Ground-state energy in the plane of matter with the screened vortex repulsion K₀(3r)

Identical classical particles lie in the plane at mean density 1, with the pair energy v(r) = K₀(3r). Bound e₀, the infimum of the energy per particle e over all periodic configurations, with any cell and any number of particles in it.

Bounds are rounded outwards (lower ones down, upper ones up). Gaps come from the printed bounds.

The potential is a mixture of Gaussians, v = ∫ exp(−τr²) dμ with dμ = exp(−2.25/τ) dτ/(2τ). Each is positive and has a positive transform, so it contributes at least the larger of 0 and [(π/τ) − 1]/2. So split v at τ = π into the narrow part s and the wide part w, with ŵ(k) = ∫₀^π (π/τ) exp(−π²k²/τ) dμ. Poisson summation gives
e = b + ½ Σ n s(r) + ½ Σ m ŵ(k),
where n is the mean number of partners at distance r, m ≥ 0 is the Bragg intensity at |k| > 0 (1 for each reciprocal vector of a lattice), and transforms use exp(−2πik·x). Both sums are nonnegative, as in Onsager's argument, so e₀ ≥ b = [ŵ(0) − w(0)]/2 ≈ (0.3411119 − 0.1812502)/2, which rounds down to 0.0799308.

Crystals, with both sums taken over all shells and their tails bounded:
crystal | first two r (n) | ½ Σ n s | first two k (m) | ½ Σ m ŵ | e, at most
triangular | 1.075 (6), 1.861 (6) | 0.004930 | 1.075 (6), 1.861 (6) | 0.004486 | 0.089347
square | 1 (4), 1.414 (4) | 0.006227 | 1 (4), 1.414 (4) | 0.005604 | 0.091762
honeycomb | 0.877 (3), 1.52 (6) | 0.011959 | 0.76 (1.5), 1.316 (6) | 0.012339 | 0.104229
kagome | 0.931 (4), 1.612 (4) | 0.010572 | 0.62 (0.67), 1.075 (0.67) | 0.014171 | 0.104674
Carried to more digits, the first has e ≤ 0.089346300060.

The sums can't both be small. For any radial Schwartz function g, Σ n g(r) − Σ m ĝ(k) = ĝ(0) − g(0), so g ≤ s and ĝ ≥ −ŵ give Cohn and Kumar's bound e₀ ≥ b + [ĝ(0) − g(0)]/2. One shell, the same in r and k, satisfies this identity for every cubic in x = πr² times e⁻ˣ if 2x² − 9x + 6 = 0 and n = m = eˣ/(2x − 1). The larger root is x = 3.686, so r = 1.0832 and n = 6.260. A cubic can thus gain at most (6.260/2)(0.001527 + 0.001391), which rounds up to 0.00914. With x = πr² and y = πk², the transform takes x, x², x³ times e⁻ˣ to 1 − y, 2 − 4y + y², 6 − 18y + 9y² − y³ times e⁻ʸ. So
g = (−0.004935 + 0.009561x + 0.01349x² − 0.00305x³) e⁻ˣ has
ĝ = (0.013306 − 0.008621y − 0.01396y² + 0.00305y³) e⁻ʸ.
Interval arithmetic proves both inequalities for this pair, which gains 0.0091205: e₀ ≥ 0.08905.

Optimized polynomials, verified in the same way. Gaps are relative to the upper bound. The shells (uncertified) are the first with a weight over 0.001 in the relaxed optimum, the cheapest n, m ≥ 0 that obey Poisson's formula to that degree. No configuration need have them.
degree | r (n) | k (m) | lower bound | gap | seconds
3 | 1.083 (6.26) | 1.083 (6.26) | 0.089064 | 0.32% | 0.04
7 | 1.075 (6.03), 1.92 (9.31) | 1.075 (6.03), 1.92 (9.31) | 0.0893183 | 0.031% | 0.1
11 | 1.075 (6.01), 1.884 (7.32) | 1.075 (6.01), 1.884 (7.32) | 0.08933787 | 0.0094% | 0.1
19 | 1.075 (6), 1.861 (6) | 1.075 (6), 1.861 (6) | 0.089346282 | 2.0×10⁻⁵% | 0.2
31 | 1.075 (6), 1.861 (6) | 1.075 (6), 1.861 (6) | 0.089346300018 | 4.7×10⁻⁸% | 0.5
So 0.089346300018 ≤ e₀ ≤ 0.089346300060.

With the g of degree 31, Σ n (s − g) is at most twice the gap of 4.2×10⁻¹¹ in any configuration at least as good as the best crystal here. For r ≤ 0.85, s − g ≥ 0.0042, so a particle averages at most 2.0×10⁻⁸ partners there, where an ideal gas has 2.3. For r ≤ 0.95, s − g ≥ 0.00086, so a particle averages at most 9.8×10⁻⁸ partners there, where an ideal gas has 2.8. For 1.25 ≤ r ≤ 1.55, s − g ≥ 0.00016, so a particle averages at most 5.3×10⁻⁷ partners there, where an ideal gas has 2.6.